Josephson array at offset charge 1/4 on the ruby lattice: moment bootstrap

On the infinite ruby lattice (the 3.4.6.4 tiling), each site has a phase θ and an integer charge n = −i∂/∂θ. A site has 2 hexagon bonds and 2 triangle bonds. With ν = n − 1/4 and θ_ij = θ_i − θ_j,
H = ½ Σ ν_i² − (1/8) Σ_hexagon cos θ_ij − (3/8) Σ_triangle cos θ_ij.
Bound the ground-state energy per site, e.

Bounds and proved ranges are rounded outwards (lower ends down, upper ends up). Gaps come from the rounded bounds.

A first lower bound is an uncertainty relation. Let C + iS = (1/8) Σ_hexagon exp i(θ − θ_j) + (3/8) Σ_triangle exp i(θ − θ_j) around a site, so that C² + S² ≤ 1. For A = ν − i(0.6)S, A†A ≥ 0 reads ν² ≥ 0.6C − 0.36S². A site's energy is at least ½ν² − ½C ≥ 0.18C² − 0.2C − 0.18, so e ≥ −53/225. Using instead ν² ≥ 1/16 and C ≤ 1 gives −15/32.

Trial states give the upper bounds −0.0708 from a mean-field product with ⟨n⟩ = 0.23 and |⟨exp iθ⟩| = 0.69; −0.0917 from a product of clusters of 3 sites.

The bootstrap works with the moments of a large periodic lattice's ground state, which stays a ground state when averaged over the space group, complex conjugation and the global phase. Let 1 be a neighbour of site 0 across a hexagon bond and 2 be a neighbour across a triangle bond, with a prime for another such neighbour, and average over the choices. Products are Weyl-ordered. Then
e = ½⟨ν²⟩ − (1/8)⟨cos(θ₀ − θ₁)⟩ − (3/8)⟨cos(θ₀ − θ₂)⟩.
Minimizing this under constraints that the ground state obeys gives a lower bound. For any operators O, the matrix ⟨O†O′⟩ is positive (positivity), and ⟨[H, O]⟩ = 0 (stationarity). As no O can lower the energy, the matrix G(O, O′) = ½⟨O†[H, O′] + O′†[H, O]⟩ is positive too (stability). For example,
⟨[H, ν₀ exp i(θ₀ − θ₁)]⟩ = −1/16 − (1/16)⟨cos(θ₁ − θ₁′)⟩ − (3/8)⟨cos(θ₁ − θ₂)⟩ − ⟨ν₀ν₁ cos(θ₀ − θ₁)⟩ + ⟨ν₀² cos(θ₀ − θ₁)⟩ + (1/16)⟨cos(2θ₀ − 2θ₁)⟩ + (1/16)⟨cos(2θ₀ − θ₁ − θ₁′)⟩ + (3/8)⟨cos(2θ₀ − θ₁ − θ₂)⟩ = 0
⟨[H, ν₀ exp i(θ₀ − θ₂)]⟩ = −3/16 − (1/8)⟨cos(θ₁ − θ₂)⟩ − (3/16)⟨cos(θ₂ − θ₂′)⟩ − ⟨ν₀ν₂ cos(θ₀ − θ₂)⟩ + ⟨ν₀² cos(θ₀ − θ₂)⟩ + (3/16)⟨cos(2θ₀ − 2θ₂)⟩ + (1/8)⟨cos(2θ₀ − θ₁ − θ₂)⟩ + (3/16)⟨cos(2θ₀ − θ₂ − θ₂′)⟩ = 0
G(exp(iθ), exp(iθ)) = 1/2 + ⟨ν⟩
G(exp(−iθ), exp(−iθ)) = 1/2 − ⟨ν⟩
G(exp i(θ₀ − θ₁), exp i(θ₀ − θ₁)) = 1

The first rung is positivity for the operators 1, ν₀, and ν_j and exp ±iθ_0j for the 4 neighbours j of site 0. Later rungs add stationarity and stability, which grow with the moments in use, and these groups of operators (not counting any that the first rung has):
phases (25 operators): exp iθ within three steps
far (30 operators): ν and exp iθ_ij on bonds with an end within one step
two-step (28 operators): exp iθ_ik for two-step paths ijk that contain site 0
doubles (44 operators): exp 2iθ_ij on bonds at site 0, and exp ±i(θ_ji + θ_jk) for paths ijk that contain site 0
kicks (52 operators): exp iθ_i times 1, ν_i, ν_j or exp iθ_ij, and adjoints, on the same bonds
currents (16 operators): ν_i exp ±iθ_ij there
integers: ⟨O†N(N − 1)O′⟩ is positive for phase factors O, as N = n₀ or n₀ + n_j is a whole number
Each dual certificate is checked in interval arithmetic. Its residual is controlled by a priori bounds from ⟨ν²⟩ ≤ 1.1, which holds because e is at most the energy of n = 0.

Each row keeps the earlier constraints. Where there was a choice, the first column shows the gap that each candidate would leave, and the best was taken. Gaps to −0.0917 are relative to the best trial state's gain over the state n = 0, which is 1/32 + 0.0917 ≈ 0.1230.
gap if added | added | moments | largest matrix | e ≥ | gap | seconds (other candidates excluded)
– | first rung | 26 | 14 | −0.1833 | 74% | 0.01
phases 74%, far 67%, two-step 62%, doubles 44%, kicks 40%, currents 40%, integers 74%, stationarity 74%, stability 74% | kicks | 104 | 26 | −0.1403 | 40% | 0.06
phases 39%, far 38%, two-step 37%, doubles 40%, currents 40%, integers 35%, stationarity 39%, stability 40% | integers | 175 | 26 | −0.1345 | 35% | 0.09
phases 35%, far 33%, two-step 33%, doubles 35%, currents 32%, stationarity 34%, stability 35% | currents | 179 | 30 | −0.1313 | 32% | 0.1
phases 32%, far 26%, two-step 25%, doubles 27%, stationarity 30%, stability 32% | two-step | 572 | 58 | −0.1223 | 25% | 0.4
phases 25%, far 23%, doubles 22%, stationarity 23%, stability 25% | doubles | 989 | 102 | −0.1187 | 22% | 1
phases 22%, far 20%, stationarity 21%, stability 22% | far | 1338 | 130 | −0.1168 | 20% | 2
phases 20%, stationarity 19%, stability 20% | stationarity | 1338 | 130 | −0.1153 | 19% | 2
phases 19%, stability 19% | phases | 1401 | 130 | −0.1153 | 19% | 3
– | stability | 1704 | 130 | −0.1153 | 19% | 4
The last rung has 125 stationarity equations. Its gap is 28% without currents, 24% without integers, 21% without doubles, 21% without far, 21% without two-step, 20% without stationarity and still 19% without any one of phases, stability or kicks.

Some optimal moments of the first and last rungs follow. They are uncertified, and quantities at an optimum use their unrounded values. Extremizing a moment on the last rung, with the energy held below the best trial state's, proves a range for it. A dash marks a first-rung moment that isn't in e, or a range that wasn't calculated.
moment | first rung | last rung | proved range
⟨ν⟩ | – | −0.05 | −0.20 to 0.18
⟨ν²⟩ | 0.20 | 0.30 | 0.22 to 0.41
⟨cos(θ₀ − θ₁)⟩ | 0.56 | 0.46 | 0.18 to 0.57
⟨cos(θ₀ − θ₂)⟩ | 0.571 | 0.556 | –
⟨ν₀ν₁⟩ | – | −0.027 | –
⟨cos(2θ₀ − 2θ₁)⟩ | – | 0.026 | –
The mean charge ⟨n⟩ = ⟨ν⟩ + 1/4 is strictly between 0 and 1, which excludes a Mott insulator of integer filling. In all, −0.1153 ≤ e ≤ −0.0917. Fitted to the last rung's moments, the operator A ≈ ν₀ + 0.05 − 0.2i Σ_hexagon sin θ_0j − 0.38i Σ_triangle sin θ_0j + 0.035i Σ_hexagon sin 2θ_0j + 0.066i Σ_triangle sin 2θ_0j has ⟨A†A⟩ = 0.013 before rounding, against 0.30 for its first term alone, so its square is a nearly tight constraint.

With kicks, integers, currents, two-step and doubles added, at other Josephson couplings:
factor | e ≥ | trial state's e | ⟨ν⟩
1/4 | 0.02562 | 0.02645 | −0.253 to −0.234
1/2 | −0.003 | 0.011 | −0.27 to 0.04
2 | −0.424 | −0.387 | −0.27 to 0.27
4 | −1.150 | −1.111 | −0.28 to 0.28